Barta and Temple with polynomials for a Coulomb-plus-quadratic potential in a ball

(a) A particle in the unit ball, with ψ = 0 on the boundary, has H = −∇² + V with V = 3/r + 2r² (ħ²/2m = 1). E₀ is its lowest energy. Enclose E₀.
(b) As in (a), with V = 3/r + 4r².
(c) As in (a), with V = 3/r + 12r².

Bounds are rounded outwards (lower ones down, upper ones up), the second level without V is rounded down, and energy variances are rounded up. Gaps and percentages come from the rounded numbers as printed.

(a) The ground state has no node, so work among radial states. Here ∇²ψ = ψ″ + 2ψ′/r, with weight r².

If ψ > 0 inside, Barta's inequality gives E₀ ≥ inf U, where U = Hψ/ψ.

For ψ = (1 − r)(1 + 10r/11) = 1 − r/11 − 10r²/11, Hψ = 35/(11r) + 57/11 − 30r/11 + 2r² − 2r³/11 − 20r⁴/11, and
  r(1 − r)(11 + 10r)(U − 29/2) = 35 − 205r/2 − 31r²/2 + 167r³ − 2r⁴ − 20r⁵ = (r − 1/2)²[r(1 − r)(42 + 20r) + 108r + 140] ≥ 0
so E₀ ≥ 29/2 = 14.5.

For ψ = (1 − r)(1 + 5r/2 − 2r²) = 1 + 3r/2 − 9r²/2 + 2r³, Hψ = 63/2 − 75r/2 + 8r² + 3r³ − 9r⁴ + 4r⁵, and
  (2 + 5r − 4r²)(U − 49/3) = 91/3 − 281r/3 + 208r²/3 + 10r³ − 8r⁴ = (r − 5/8)²[(1 − r)(8 + 8r) + 5800/147] + (9801/392)(r − 68/99)² ≥ 0
so E₀ ≥ 49/3 > 16.333.

Without V the second level of this sector is 4π² > 39. As
  r(V − 39/8) = 3 − 39r/8 + 2r³ = 2r(r − 3/4)² + 3(1 − r)² ≥ 0
H's second level is E₁ ≥ 39 + 39/8 > 43 = ρ. If E₁ ≥ ρ, then (H − E₀)(H − ρ) ≥ 0, so a state of mean energy η < ρ and variance σ² gives Temple's bounds η − σ²/(ρ − η) ≤ E₀ ≤ η.

For ψ = 1 + 2r − 11r²/2 + 5r³/2, (H − 17)ψ = −1/r + 22 − 161r/2 + 103r² − 77r³/2 − 11r⁴ + 5r⁵. Averaging over the normalized measure, ⟨rⁿ⟩ = 3/(n + 3). Then
  ‖ψ‖² = ⟨1 + 4r − 7r² − 17r³ + 161r⁴/4 − 55r⁵/2 + 25r⁶/4⟩ = 1 + 3 − 21/5 − 17/2 + 69/4 − 165/16 + 25/12 = 77/240
  (ψ, (H − 17)ψ) = ⟨−1/r + 20 − 31r − 363r²/2 + 2661r³/4 − 3423r⁴/4 + 1809r⁵/4 − 103r⁶/4 − 55r⁷ + 25r⁸/2⟩ = −3/2 + 20 − 93/4 − 1089/10 + 2661/8 − 1467/4 + 5427/32 − 103/12 − 33/2 + 75/22 = 763/5280
  ‖(H − 17)ψ‖² = ⟨1/r² − 44/r + 645 − 3748r + 44357r²/4 − 18255r³ + 32627r⁴/2 − 5940r⁵ − 6355r⁶/4 + 1877r⁷ − 264r⁸ − 110r⁹ + 25r¹⁰⟩ = 3 − 66 + 645 − 2811 + 133071/20 − 18255/2 + 13983/2 − 4455/2 − 6355/12 + 5631/10 − 72 − 55/2 + 75/13 = 163/195
so η = 17 + (763/5280)/(77/240) = 4223/242 and σ² = (163/195)/(77/240) − (109/242)² < 2.41. Thus E₀ ≥ 4223/242 − 2.41/(43 − 4223/242) > 17.356.

So 17.356 ≤ E₀ ≤ 17.451, a gap of 0.93% of the kinetic energy (10.2). Numerically (uncertified) E₀ ≈ 17.3958. On the same scale the lower bounds 14.500, 16.333 and 17.356 miss it by 28%, 10% and 0.39%, and the upper by 0.54%.

(b) For ψ = (1 − r)(1 + 2r/3) = 1 − r/3 − 2r²/3, Hψ = 11/(3r) + 3 − 2r + 4r² − 4r³/3 − 8r⁴/3, and
  r(1 − r)(3 + 2r)(U − 15) = 11 − 36r + 9r² + 42r³ − 4r⁴ − 8r⁵ = (r − 1/2)²[r(1 − r)(20 + 8r) + 12r + 44] ≥ 0
so E₀ ≥ 15.

For ψ = (1 − r)(1 + 5r/2 − 2r²) = 1 + 3r/2 − 9r²/2 + 2r³, Hψ = 63/2 − 75r/2 + 10r² + 6r³ − 18r⁴ + 8r⁵, and
  (2 + 5r − 4r²)(U − 17) = 29 − 97r + 76r² + 20r³ − 16r⁴ = (r − 1/2)²[(1 − r)(12 + 16r) + 23] + 49(r − 9/14)² ≥ 0
so E₀ ≥ 17.

As
  r(V − 31/5) = 3 − 31r/5 + 4r³ = 4r(r − 2/3)² + (16/3)(r − 3/4)² + r/45 ≥ 0
H's second level is E₁ ≥ 39 + 31/5 > 45 = ρ.

For ψ = 1 + 3r/2 − 9r²/2 + 2r³, (H − 18)ψ = 27/2 − 129r/2 + 91r² − 30r³ − 18r⁴ + 8r⁵. Averaging over the normalized measure, ⟨rⁿ⟩ = 3/(n + 3). Then
  ‖ψ‖² = ⟨1 + 3r − 27r²/4 − 19r³/2 + 105r⁴/4 − 18r⁵ + 4r⁶⟩ = 1 + 9/4 − 81/20 − 19/4 + 45/4 − 27/4 + 4/3 = 17/60
  (ψ, (H − 18)ψ) = ⟨27/2 − 177r/4 − 133r²/2 + 1695r³/4 − 1203r⁴/2 + 298r⁵ + 33r⁶ − 72r⁷ + 16r⁸⟩ = 27/2 − 531/16 − 399/10 + 1695/8 − 3609/14 + 447/4 + 11 − 108/5 + 48/11 = 19/1232
  ‖(H − 18)ψ‖² = ⟨729/4 − 3483r/2 + 26469r²/4 − 12549r³ + 11665r⁴ − 2922r⁵ − 3408r⁶ + 2536r⁷ − 156r⁸ − 288r⁹ + 64r¹⁰⟩ = 729/4 − 10449/8 + 79407/20 − 12549/2 + 34995/7 − 4383/4 − 1136 + 3804/5 − 468/11 − 72 + 192/13 = 21401/40040
so η = 18 + (19/1232)/(17/60) = 94533/5236 and σ² = (21401/40040)/(17/60) − (285/5236)² < 1.89. Thus E₀ ≥ 94533/5236 − 1.89/(45 − 94533/5236) > 17.984.

So 17.984 ≤ E₀ ≤ 18.055, a gap of 0.70% of the kinetic energy (10.1). Numerically (uncertified) E₀ ≈ 18.0203. On the same scale the lower bounds 15.000, 17.000 and 17.984 miss it by 30%, 10% and 0.36%, and the upper by 0.34%.

(c) For ψ = (1 − r)(1 + r) = 1 − r², Hψ = 3/r + 6 − 3r + 12r² − 12r⁴, and
  r(1 − r)(1 + r)(U − 33/2) = 3 − 21r/2 − 3r² + 57r³/2 − 12r⁵ = (r − 5/12)²[r(1 − r)(22 + 12r) + r/4 + 311/18] + 1/2592 + 61r/1728 ≥ 0
so E₀ ≥ 33/2 = 16.5.

For ψ = (1 − r)(1 + 5r/2 − 2r²) = 1 + 3r/2 − 9r²/2 + 2r³, Hψ = 63/2 − 75r/2 + 18r² + 18r³ − 54r⁴ + 24r⁵, and
  (2 + 5r − 4r²)(U − 19) = 25 − 107r + 100r² + 60r³ − 48r⁴ = (r − 1/2)²[(1 − r)(36 + 48r) + 39] + 49(r − 5/14)² ≥ 0
so E₀ ≥ 19.

As
  r(V − 9) = 3 − 9r + 12r³ = (r − 1/2)²(12 + 12r) ≥ 0
H's second level is E₁ ≥ 39 + 9 = 48 = ρ.

For ψ = 1 − r², (H − 21)ψ = 3/r − 15 − 3r + 33r² − 12r⁴. Averaging over the normalized measure, ⟨rⁿ⟩ = 3/(n + 3). Then
  ‖ψ‖² = ⟨1 − 2r² + r⁴⟩ = 1 − 6/5 + 3/7 = 8/35
  (ψ, (H − 21)ψ) = ⟨3/r − 15 − 6r + 48r² + 3r³ − 45r⁴ + 12r⁶⟩ = 9/2 − 15 − 9/2 + 144/5 + 3/2 − 135/7 + 4 = 1/70
  ‖(H − 21)ψ‖² = ⟨9/r² − 90/r + 207 + 288r − 981r² − 270r³ + 1449r⁴ + 72r⁵ − 792r⁶ + 144r⁸⟩ = 27 − 135 + 207 + 216 − 2943/5 − 135 + 621 + 27 − 264 + 432/11 = 807/55
so η = 21 + (1/70)/(8/35) = 337/16 and σ² = (807/55)/(8/35) − (1/16)² < 64.2. Thus E₀ ≥ 337/16 − 64.2/(48 − 337/16) > 18.67.

So 19.00 ≤ E₀ ≤ 21.07, a gap of 21% of the kinetic energy (9.99). Numerically (uncertified) E₀ ≈ 20.435. On the same scale the lower bounds 16.50, 19.00 and 18.67 miss it by 39%, 14% and 18%, and the upper by 6.4%.